Exactly solvable pieces for the spin-1 Heisenberg model on the pendant-spin body-centred cubic lattice, J = (1, 1/3)

Spins 1 sit on the infinite body-centred cubic lattice with one extra site hanging from every site. Its 3D cell has two sites (A, B), and A(1,0,0) is A shifted by (1,0,0) cells. Each cell's five bonds form two symmetry classes:
class 1, J₁ = 1: A–A(1,0,0), A–A(0,1,0), A–A(0,0,1), A–A(1,1,1) (making a connected net)
class 2, J₂ = 1/3: A–B (to the pendant sites, making dimers)
H = Σ J Sᵢ·Sⱼ counts each bond once, with ħ = 1. Bound the ground-state energy per site, e.

Decimal bounds are rounded outwards (lower ones down, upper ones up). Gaps and percentages come from the printed numbers.

Let cₖ be the mean of ⟨S·S⟩ over class k. The classes have 2 and 1/2 bonds per site, so e = 2c₁ + (1/6)c₂. An operator inequality on a small piece, averaged over its symmetry copies, constrains c₁ and c₂ in any state. Minimizing e under such constraints gives a lower bound. A piece's sites are numbered as listed, and a sum of spins shares its letter with its quantum number.

Single bonds allow −2 ≤ c₁, c₂ ≤ 1, so e ≥ −13/3, with the optimum c = (−2, −2).

Stars.
(a) On the eight-arm star {A, A(1,0,0), A(−1,0,0), A(0,1,0), A(0,−1,0), A(0,0,1), A(0,0,−1), A(1,1,1), A(−1,−1,−1)}, K = S₂+…+S₉ and T = S₁+K give S₁·K = (1/2)T(T+1) − (1/2)K(K+1) − 1, with minimum −9 at (K, T) = (8, 7) (next −8 at (7, 6), then −7 at (6, 5)). Its eight bonds of class 1 give 8c₁ ≥ −9, which the last optimum's −16 violates.
(b) On the nine-arm star {A, B, A(1,0,0), A(−1,0,0), A(0,1,0), A(0,−1,0), A(0,0,1), A(0,0,−1), A(1,1,1), A(−1,−1,−1)}, K = S₂+…+S₁₀ and T = S₁+K give S₁·K = (1/2)T(T+1) − (1/2)K(K+1) − 1, with minimum −10 at (K, T) = (9, 8) (next −9 at (8, 7), then −8 at (7, 6)). Its bonds 1–3, 1–4, 1–5, 1–6, 1–7, 1–8, 1–9, 1–10 (class 1) and 1–2 (class 2) give 8c₁ + c₂ ≥ −10, which the last optimum's −18 violates.
By (a) and (b), e = (1/12)(8c₁) + (1/6)(8c₁ + c₂) ≥ −3/4 − 5/3 = −29/12, now at c = (−9/8, −1).

Complete multipartite pieces.
(c) On the complete bipartite graph of 2 + 4 sites {A, A(1,1,0), A(1,0,0), A(0,1,0), A(0,0,−1), A(1,1,1)}, K = S₁+S₂, L = S₃+S₄+S₅+S₆ and T = K+L give K·L = (1/2)T(T+1) − (1/2)L(L+1) − (1/2)K(K+1), with minimum −10 at (K, L, T) = (2, 4, 2) (next −8 at (2, 3, 1)). Its eight bonds of class 1 give 8c₁ ≥ −10, which the last optimum's −9 satisfies.
They gain nothing, as c = (−9/8, −1) still satisfies the one inequality kept for these pieces.

Trial states give upper bounds.
Put B down and A up, reversing with each step along the first, second or third axis. Then 4 of 4 and 1 of 1 bonds are antiparallel, so c = (−1, −1) and e ≤ −13/6 < −2.1666.
On each antiparallel bond, with i up and j down, now apply exp(−2iθ SˣᵢSʸⱼ), and write s = sin θ, u = cos θ. These gates commute, and a partner of spin S shortens a site's mean spin by u^(2S). Summing 2S over a site's partners gives m = 18 (A) and 2 (B). With g = uᵐ⁻¹, a gated bond's ⟨S·S⟩ is multiplied by gᵢgⱼ + s(gᵢ + gⱼ):
  c₁ = −u³⁴ − 2su¹⁷
  c₂ = −u¹⁸ − su − su¹⁷
At s = 0.06, c ≈ (−1.0569, −1.0861) and e ≤ −2.2948.

Each row keeps the pieces above it, except in the last column. Gaps run from the exact fractions above to the −2.2948 of the gated state, relative to its magnitude.
pieces added | inequalities kept for these pieces (the strongest for each left side) | e ≥ | gap | e ≥ from these and single bonds
single bonds | 4 | −4.3334 | 89% | −4.3334
stars | 5 | −2.4167 | 5.3% | −2.4167
complete multipartite pieces | 1 | −2.4167 | 5.3% | −2.8334
The last column also rests on:
  for complete multipartite pieces, e = (1/6)c₂ + (1/4)(8c₁) ≥ −1/3 − 5/2 = −17/6
Of the inequalities kept in all rows together, three aren't printed above, as no bound in the table needs them.

So −2.4167 ≤ e ≤ −2.2948. The gated state leaves slack 0.5448 in (a) and 0.4587 in (b). Multiplied by 1/12 and 1/6, that is 37% and 63% of the gap of 0.1219. With e ≤ −2.2948, the inequalities above force −1.125 ≤ c₁ ≤ −0.980; c₂ ≤ −0.268.

Varying J₂ alone needs no new inequality. The bound is then a broken line:
J₂ | optimal c | e ≥
0 to 1/2 | (−9/8, −1) | −9/4 − (1/2)J₂
1/2 to 2 | (−1, −2) | −2 − J₂